Weighted clusters for the spin-1/2 Heisenberg model in a field on a partly bond-decorated ruby lattice, J = (1, 1), h = 1.5

Spins 1/2 sit on the infinite ruby lattice with an extra site on each bond of one kind. Its 2D cell has twelve sites (A1 to A6, B1 to B6), and B2(1,0) is B2 shifted by (1,0) cells. Each cell's 18 bonds form two symmetry classes:
class 1, J₁ = 1: A1–A3, A1–A5, A2–A4, A2–A6, A3–A5, A4–A6 (original bonds, making triangles)
class 2, J₂ = 1: A1–B1, A1–B4, A2–B1, A2–B2, A3–B2(1,0), A3–B6, A4–B3, A4–B4(0,−1), A5–B3(1,0), A5–B5, A6–B5, A6–B6(0,−1) (making dodecagons)
H = Σ J Sᵢ·Sⱼ − h Σ Sᶻᵢ counts each bond once, with h = 1.5 and ħ = 1. Bound the ground-state energy per site, e.

Bounds are rounded outwards (lower ones down, upper ones up), and the levels in the term-by-term sum down; a tiny safety margin can shift even round values. Unless stated otherwise, gaps and percentages come from the printed numbers.

Let c₁, c₂ be the means of ⟨S·S⟩ over each class and m(A), m(B) those of ⟨Sᶻ⟩ over each letter's sites. Then e = 0.5 c₁ + c₂ − 0.75 m(A) − 0.75 m(B). Let each bond take the field 0.375 |J| from an A site and 0.75 |J| from a B site. One bond splits by its total Sᶻ, with levels −0.75, 0.25, −0.125, 0.625 in class 1; −0.25 ± √(0.5² + 0.1875²), −0.3125, 0.8125 in class 2. Term by term, e ≥ −(1/2) × 0.75 − 0.7841 = −1.1591.

Any state bounds e from above. These repeat a unit along the given cell vectors, perhaps with commuting or disjoint gates on top, so that interval arithmetic can evaluate them on the infinite lattice.
optimized unit | repeated by | e ≤
24 unentangled spins | (1,0) (1,−2) | −0.5316
24 spins with 36 commuting gates exp(−iθSᶻSᶻ), one a bond, in local axes | (1,0) (1,−2) | −0.6028
one 16-site and one 8-site cluster | (1,0) (1,−2) | −0.6107
one 16-site and one 8-site cluster joined by one 4-site and four 3-site gates | (1,0) (1,−2) | −0.6285

For Anderson's cluster bound, spread one cell's total couplings, 6 for c₁, 12 for c₂, −9 for m(A) and −9 for m(B), over the matching terms in a cluster, to make an operator W. Averaged over its symmetry copies, ⟨W⟩ = 12e in the ground state, so e ≥ λ/12 for its lowest eigenvalue λ. The weights can be tuned, and other terms added with weights that cancel over equivalent places, since neither changes that average. These are six of 50 clusters tried with tuned weights, each the best trade-off of bound and simplicity in its size range, except IV, picked as a weaker contrast:
I, a class-2 bond with three of its four neighbours: A1, B1, A5, A3, A2
II, A1 with its four neighbours and two further sites: A1, A3, A5, B1, B4, A2, A4(0,1)
III, A1 with its four neighbours and four further sites: A1, A3, A5, B1, B4, A2, A4(0,1), B2(1,0), B3(1,0)
IV, a class-1 triangle with its six neighbours: A1, A3, A5, B1, B4, B5, B6, B2(1,0), B3(1,0)
V, a hexagon with its six neighbours: A1, A5, B5, A6, A2, B1, A3, A4, B2, B4, B3(1,0), B6(0,−1)
VI, B1 with its two neighbours and eleven further sites: B1, A1, A2, A5, A6, B5, A3, A4, B2, B4, B3(1,0), B6(0,−1), A3(−1,0), A4(0,1)

The table has certified lower bounds on e, with the number of free weights in brackets. The gap is from a row's best bound to the best trial state's energy, relative to that energy's magnitude, 0.6285.
cluster | sites | bonds by class | equal weights | tuned weights | added pair terms | added three-site terms | gap | seconds
I | 5 | 3+2 | −0.8287 | −0.7207 (6) | −0.7151 (12) | −0.7147 (15) | 14% | 0.2
II | 7 | 3+4 | −0.7596 | −0.6749 (4) | −0.6708 (8) | −0.6706 (10) | 6.7% | 0.5
III | 9 | 3+6 | −0.7308 | −0.6720 (6) | −0.6673 (16) | −0.6655 (35) | 5.9% | 1
IV | 9 | 3+6 | −0.7054 | none free | none free | none free | 12% | 0.1
V | 12 | 6+8 | −0.7866 | −0.6624 (4) | −0.6608 (12) | −0.6590 (30) | 4.9% | 3
VI | 14 | 6+10 | −0.7760 | −0.6583 (12) | −0.6560 (60) | not run | 4.4% | 30
On VI, tuned weights close 80% of the gap from −0.7760 and added pair terms 1.6%. The 7 sites of II beat the 9 of IV by 0.0348.

Number the sites of V from 1 to 12. Each row's terms share its weight evenly.
for | terms | equal weight | mean in a ground state of that W | tuned weight
c₁ | 1–2, 4–5 | 2 | −0.010 | 2.7
c₁ | 1–7, 2–7, 4–8, 5–8 | 4 | −0.235 | 3.3
c₂ | 1–6, 2–3, 3–4, 5–6 | 6 | −0.374 | 8.9
c₂ | 1–10, 2–11, 4–12, 5–9 | 6 | −0.539 | 3.1
m(A) | 1, 2, 4, 5 | −6 | −0.200 | −8.6
m(A) | 7, 8 | −3 | 0.448 | −0.4
m(B) | 3, 6 | −3 | 0.324 | −7.1
m(B) | 9, 10, 11, 12 | −6 | 0.314 | −1.9
Equal weights let m(A) be −0.200 on site 1 but 0.448 on the equivalent site 7. Tuning gives these two terms the weights −2.2 and −0.20, and both means become 0.089 in a mixture of the tuned W's lowest states. For total Sᶻ = 1, 2, 3, 4, 5, W's lowest levels are −7.8558, −7.9495, −7.9516, −7.7782, −6.4437, and no other sector goes below the least of them. With these rounded weights, interval Cholesky factorization proves W ≥ −7.9516, so e ≥ −0.6627. The table's −0.6624 comes from a separate certificate, with the weights tuned to seven decimals.

That optimum still tells apart operators that the lattice makes equivalent. Added terms equalize the sets (a), (b) and (c) in turn, each the best of up to four tried, using three of the eight further free weights.
set | added terms | mean just before its turn | weight
(a) | Sᶻ₁Sᶻ₃, Sᶻ₂Sᶻ₆, Sᶻ₄Sᶻ₆, Sᶻ₃Sᶻ₅ | 0.029 | 0.53
(a) | Sᶻ₇Sᶻ₁₀, Sᶻ₇Sᶻ₁₁, Sᶻ₈Sᶻ₉, Sᶻ₈Sᶻ₁₂ | 0.002 | −0.53
(b) | Sᶻ₁Sᶻ₂, Sᶻ₄Sᶻ₅ | −0.042 | 0.93
(b) | Sᶻ₁Sᶻ₇, Sᶻ₅Sᶻ₈, Sᶻ₂Sᶻ₇, Sᶻ₄Sᶻ₈ | −0.053 | −0.93
(c) | SˣSˣ + SʸSʸ on 1–3, 2–6, 3–5, 4–6 | 0.066 | −0.27
(c) | SˣSˣ + SʸSʸ on 7–10, 7–11, 8–9, 8–12 | 0.091 | 0.27
The eight earlier weights are now 2.24, 3.76, 8.62, 3.38, −8.79, −0.21, −6.86, −2.14. With this rounding, W ≥ −7.9341, so e ≥ −0.6612, a gain of 0.0015. With unrounded weights, the three steps bring 53%, 25% and 22% of the gain. The table's −0.6608 comes from a separate certificate, with all twelve free weights tuned to seven decimals.

The best lower bound is the table's entry for VI with added pair terms, whose certificate isn't printed. So −0.6560 ≤ e ≤ −0.6285, which is 0.0969 to 0.1244 below the unentangled state's −0.5316. Diagonalizing 12 sites with periods (1,0) (0,1) gives an uncertified −0.6329.
uncertified mean | optimum of cluster VI | best trial state | difference × coefficient in e
c₁ | −0.1856 | −0.1779 | 0.0039
c₂ | −0.2574 | −0.2213 | 0.0361
m(A) | 0.1031 | 0.1012 | 0.0014
m(B) | 0.3046 | 0.3232 | −0.0140
The last column adds up to 0.0274, which differs from cluster VI's gap of 0.0275 owing to rounding.

Retuning cluster V, without added terms, at other values of h gives these bounds, beside its uncertified means:
h | e ≥ | c₁ | c₂ | m(A) | m(B)
0 | −0.5176 | −0.15 | −0.44 | 0.00 | 0.00
0.5 | −0.5387 | −0.16 | −0.42 | −0.001 | 0.15
1 | −0.5846 | −0.17 | −0.39 | 0.04 | 0.19
2 | −0.7812 | −0.17 | −0.14 | 0.17 | 0.38
2.5 | −0.9380 | −0.13 | −0.04 | 0.24 | 0.43
3.5 | −1.3751 | 0.25 | 0.25 | 0.50 | 0.50
Used as a trial state at another h, the original ground state has energy e + (−0.5 m(A) − 0.5 m(B))(h − 1.5), which can't be below that row's bound. Since e ≤ −0.6285, h = 2 gives 0.5 m(A) + 0.5 m(B) ≤ (−0.7812 + 0.6285)/(−0.5) ≤ 0.306 and h = 0.5 gives 0.5 m(A) + 0.5 m(B) ≥ (−0.5387 + 0.6285)/1 ≥ 0.089.